Pairing of 10 active electrons in levels of a periodic 4×4 tight-binding lattice: quasi-spin bounds

The model keeps five levels at ε = 0, 2, 4, 6, 8 (in model units), with room for Ω = 1, 4, 6, 4, 1 time-reversed pairs. All 10 electrons are paired (seniority 0). With p_j pairs in level j, and S₊ = Σ S_j₊ creating a pair in any state,
H = 4 p₂ + 8 p₃ + 12 p₄ + 16 p₅ − G S₊S₋, G = 0.25.
Bound the lowest energy E in this sector.

Bounds are rounded outwards (lower ones down, upper ones up), and the terms that go into them to the safe side. Gaps come from the printed numbers, unless stated otherwise.

The levels are quasi-spins 1/2, 2, 3, 2, 1/2, with S_j₊S_j₋ = p_j(Ω_j − p_j + 1). The Fermi sea p = (1, 4, 0, 0, 0) gives E ≤ 16 − 0.25·(1·1 + 4·1) = 14.75. The total quasi-spin is ≤ 8, so its Casimir gives S₊S₋ ≤ 5·12 = 60 and E ≥ 16 − 0.25·60 = 1. The state φ that attains 60 fills each level to 5/16, and has energy (5/16)·128 − 15 ≤ 25.000.

Schur complement. The state φ draws 5 of 16 places without replacement, so its energy variance is (5·11/15)·[1280/16 − (128/16)²] ≤ 58.6667. Orthogonal to φ the quasi-spin is ≤ 7, so S₊S₋ ≤ 4·11 and H ≥ 16 − 0.25·44 = 5. The lower root of (25 − E)(5 − E) = 58.6667 gives E ≥ 2.403.

Cauchy–Schwarz. With weights w = 0.145, 0.354, 0.355, 0.125, 0.021 of sum 1, S₊S₋ ≤ Σ S_j₊S_j₋/w_j, so H ≥ Σ f_j(p_j) with convex f_j:
f₁ = −(0.25/0.145) p(2 − p), increments −1.724
f₂ = 4 p − (0.25/0.354) p(5 − p), increments 1.175, 2.588, 4.000, 5.412
f₃ = 8 p − (0.25/0.355) p(7 − p), increments 3.775, 5.183, 6.592, 8.000, 9.408, 10.817
f₄ = 12 p − (0.25/0.125) p(5 − p), increments 4.000, 8.000, 12.000, 16.000
f₅ = 16 p − (0.25/0.021) p(2 − p), increments 4.095
The 5 smallest increments end at 4.000 (next: 4.000) and give p = (1, 3, 1, 0, 0), so E ≥ −1.7242 + 7.7627 + 3.7746 + 0 + 0 ≥ 9.813.

Two-level pieces. Write H as a sum of four pieces, each with one step of the spectrum and a share of G, so that E is at least the sum of their minima. With q pairs above level k, a piece is tridiagonal in q, for two quasi-spins that Perron–Frobenius makes maximal.
k | piece | quasi-spins | q | lowest ≥
1 | 4 q − 0.0025 S₊S₋ | 1/2, 15/2 | 4 to 5 | 15.8774
2 | 4 q − 0.21 S₊S₋ | 5/2, 11/2 | 0 to 5 | −3.1611
3 | 4 q − 0.035 S₊S₋ | 11/2, 5/2 | 0 to 5 | −1.2794
4 | 4 q − 0.0025 S₊S₋ | 15/2, 1/2 | 0 to 1 | −0.1376
Piece 1 has diagonal (15.8775, 19.8625) and off-diagonal −0.0025·(√55). Shifted by −15.8774, its pivots are 0.000100, 0.55 > 0.
Piece 2 has diagonal (−1.05, 0.01, 1.91, 4.65, 8.23, 12.65) and off-diagonal −0.21·(√55, √160, √243, 16, √175). Shifted by 3.1611, its pivots are 2.11, 2.02, 1.58, 1.04, 0.497, 0.28 > 0.
Piece 4 has diagonal (−0.1375, 3.8775) and off-diagonal −0.0025·(√55). Shifted by 0.1376, its pivots are 0.000100, 0.58 > 0.
Summing all four, E ≥ 11.299.

Barta. No off-diagonal element of H is positive, so E is at least the least local energy Hψ/ψ of any ψ > 0. With the amplitude Π x_j^p_j on each placement of the 5 pairs, Hψ/ψ = Σ 2ε_j p_j − G[5 + (Σ p_j/x_j)(Σ (Ω_j − p_j) x_j)]. For x = 1, 0.726, 0.219, 0.137, 0.101, the five lowest of the 59 fillings p and the highest are
(0, 0, 5, 0, 0): 40 − 0.25·(5 + 22.8311·4.772) ≥ 11.512
(1, 0, 4, 0, 0): 32 − 0.25·(5 + 19.2649·3.991) ≥ 11.528
(1, 4, 0, 0, 0): 16 − 0.25·(5 + 6.5097·1.963) ≥ 11.555
(0, 0, 1, 4, 0): 56 − 0.25·(5 + 33.7633·5.1) ≥ 11.701
(0, 0, 4, 1, 0): 44 − 0.25·(5 + 25.5642·4.854) ≥ 11.727
(0, 3, 0, 1, 1): 40 − 0.25·(5 + 21.3325·3.451) ≥ 20.345
So E ≥ 11.512.

The projected BCS state (S₁₊ + 0.45 S₂₊ + 0.094 S₃₊ + 0.047 S₄₊ + 0.031 S₅₊)⁵|0⟩/5! has a squared norm of about 0.00439, the t⁵ coefficient of (1 + t) (1 + 0.2025 t)⁴ (1 + 0.008836 t)⁶ (1 + 0.002209 t)⁴ (1 + 0.000961 t). It has ⟨p⟩ ≈ 0.961, 3.30, 0.620, 0.108, 0.0118 and, from unrounded values, Σ 2ε_j⟨p_j⟩ ≤ 19.64177 and ⟨S₊S₋⟩ ≥ 25.8264, so E ≤ 19.64177 − 0.25·25.8264 ≤ 13.1852. Barta's least and greatest local energies Hψ/ψ for a converged ψ > 0 (59 components, 10 ms) give 13.1221 ≤ E ≤ 13.1222, with ⟨p⟩ ≈ 0.961, 3.32, 0.605, 0.106, 0.0117. That upper bound is a gain of 1.6278 on the sea, of which this projected state misses 3.9%.

The column G = 0.25 gives the gap from each lower bound above to 13.1222, as a share of that gain. The other two use their own gains, and retuned, unrounded bounds.
method | G = 0.0625 | G = 0.25 | G = 1 | time
Casimir | 7683% | 745% | 59% | <1 ms
Schur | 10666% | 659% | 26% | <1 ms
Cauchy–Schwarz | 667% | 203% | 43% | 90 ms
two-level pieces | 58% | 112% | 7.7% | 0.1 s
Barta | 314% | 99% | 3.0% | 40 ms